Freezing one spin at a time: a lower bound for a C₁₃H₁₃ cation with one hexagon in the Hubbard model

The neutral parent is C₁₃H₁₃, with the SMILES [CH2]C(=C)C1=CC=CC(=CC=C)C1=C. Its 13 carbons, numbered in that order, have one π orbital each, and the 13 bonds are 1–2–3, 4–5–…–11, 12–13, 2–4, 4–12 and 8–12. The Hamiltonian is H = −t Σ hᵢⱼ + U Σ nᵢ↑nᵢ↓, where hᵢⱼ = Σσ (c†ᵢσ cⱼσ + h.c.) hops along a bond. Here t = 1 and U = 4, so energies are in units of t.

We bound E₀, the lowest energy of this finite lattice model with 12 π electrons, from below using only 13×13 matrices.

Bounds are rounded outwards (lower ones down, upper ones up), unless marked “about”. Gaps and percentages come from the printed numbers.

The Hückel levels are ±2.3377, ±1.7906, ±1.4142, ±1.2229, ±0.8858, ±0.2205 and 0, so 12 free electrons close a shell below a gap of 0.2205. Minimizing the one-body part and the interaction separately gives about −15.74. From above, the best determinant found, with Sᶻ = 1, gives −6.865 and a matrix-product state of bond dimension 200 gives E₀ ≤ −8.465, a correlation energy of 1.600.

Every multiplet has a state with six electrons of each spin. Write H = H↑ + H↓, where H↑ has the up spins' one-body terms and half of the interaction. The down electrons don't move in H↑ (a Falicov–Kimball model), so its minimum is found by freezing them on six atoms, raising those by 2, and filling the lowest six levels. H↓ has the same minimum. There are 1,716 patterns, in 1,254 symmetry classes, and all were bounded in interval arithmetic in 0.1 s. These are the lowest eight and the highest two. A bond is cut if just one of its ends holds a frozen electron.

frozen on | equivalent patterns | bonds cut | moving electrons there | energy ≥
{1, 3, 4, 6, 10, 13} | 1 | 10 | 0.87 | −4.9278
{1, 3, 4, 6, 8, 13} | 1 | 11 | 0.89 | −4.9217
{1, 3, 4, 8, 10, 13} | 1 | 11 | 0.89 | −4.8951
{1, 3, 6, 8, 10, 13} | 1 | 10 | 0.87 | −4.8945
{1, 3, 5, 7, 9, 11} | 1 | 9 | 0.88 | −4.8768
{1, 3, 7, 9, 11, 12} | 1 | 10 | 0.90 | −4.8489
{1, 3, 4, 6, 11, 13} | 1 | 9 | 0.85 | −4.8344
{1, 3, 4, 6, 9, 11} | 1 | 10 | 0.88 | −4.7890
{4, 5, 6, 7, 12, 13} | 1 | 3 | 1.11 | −3.6392
{4, 5, 6, 7, 8, 9} | 1 | 4 | 1.40 | −3.5103

With {1, 3, 4, 6, 10, 13} frozen, the filled levels are −1.975, −1.194, −0.732, −0.599, −0.402 and −0.026, and the next is 1.331. Before rounding, the filled levels add up to the table's first energy, so E₀ ≥ 2×(−4.9278) = −9.8556. That closes 81% of the distance from −15.74 to the upper bound and leaves 87% of the correlation energy.

Nothing yet makes the frozen and the moving electrons share one density, as the two spins do at Sᶻ = 0 in any multiplet. Adding Σ wᵢ(nᵢ↑ − nᵢ↓) to H↑ and subtracting it from H↓ leaves H unchanged, and keeps the halves mirror images. A moving electron now pays wᵢ and a frozen one −wᵢ. The table gives mean densities per spin and atom for the pattern above, each rounded on its own, and tuned values of w, with w₁ = 0.

equivalent atoms | frozen | moving | trial state | w
1, 3 | 1 | 0.09 | 0.49 | 0
2 | 0 | 0.76 | 0.48 | 0.19
4 | 1 | 0.20 | 0.45 | 0.15
5 | 0 | 0.80 | 0.45 | 0.13
6 | 1 | 0.19 | 0.45 | 0.15
7 | 0 | 0.74 | 0.45 | 0.13
8 | 0 | 0.47 | 0.44 | 0.17
9 | 0 | 0.76 | 0.44 | 0.08
10 | 1 | 0.20 | 0.47 | 0.15
11 | 0 | 0.87 | 0.47 | 0.03
12 | 0 | 0.73 | 0.45 | 0.18
13 | 1 | 0.09 | 0.45 | 0.01

lowest patterns now | bonds cut | filled levels' sum ≥ | Σw over the pattern | energy ≥
{1, 3, 4, 6, 10, 13} | 10 | −4.1988 | 0.46 | −4.6588
{1, 3, 4, 6, 8, 13} | 11 | −4.1785 | 0.48 | −4.6585
{1, 3, 4, 6, 8, 10} | 12 | −4.0374 | 0.62 | −4.6574
{1, 3, 6, 8, 10, 13} | 10 | −4.1771 | 0.48 | −4.6571
{2, 6, 8, 9, 11, 13} | 10 | −4.0264 | 0.63 | −4.6564
{1, 3, 4, 8, 10, 13} | 11 | −4.1737 | 0.48 | −4.6537

So E₀ ≥ 2×(−4.6588) = −9.3176, and the gap shrinks by 39%, to 53% of the correlation energy. For other U and electron numbers N the same steps give:

U | N | a lowest pattern at w = 0 | bonds cut | E₀ ≥ | with tuned w | E₀ ≤ (determinant)
−4 | 12 | {2, 5, 7, 9, 11, 12} | 13 | −32.531 | −32.314 | −30.006
0.5 | 12 | {1, 3, 4, 6, 8, 13} | 11 | −14.603 | −14.439 | −14.309
2 | 12 | {1, 3, 4, 6, 8, 13} | 11 | −12.073 | −11.665 | −10.459
8 | 12 | {1, 3, 4, 6, 10, 13} | 10 | −7.502 | −6.975 | −4.244
16 | 12 | {1, 3, 4, 6, 11, 13} | 9 | −5.743 | −5.332 | −2.927
4 | 10 | {1, 3, 9, 11, 13} | 6 | −12.013 | −10.629 | −8.248
4 | 14 | {2, 5, 7, 8, 9, 11, 12} | 10 | −5.856 | −5.318 | −2.865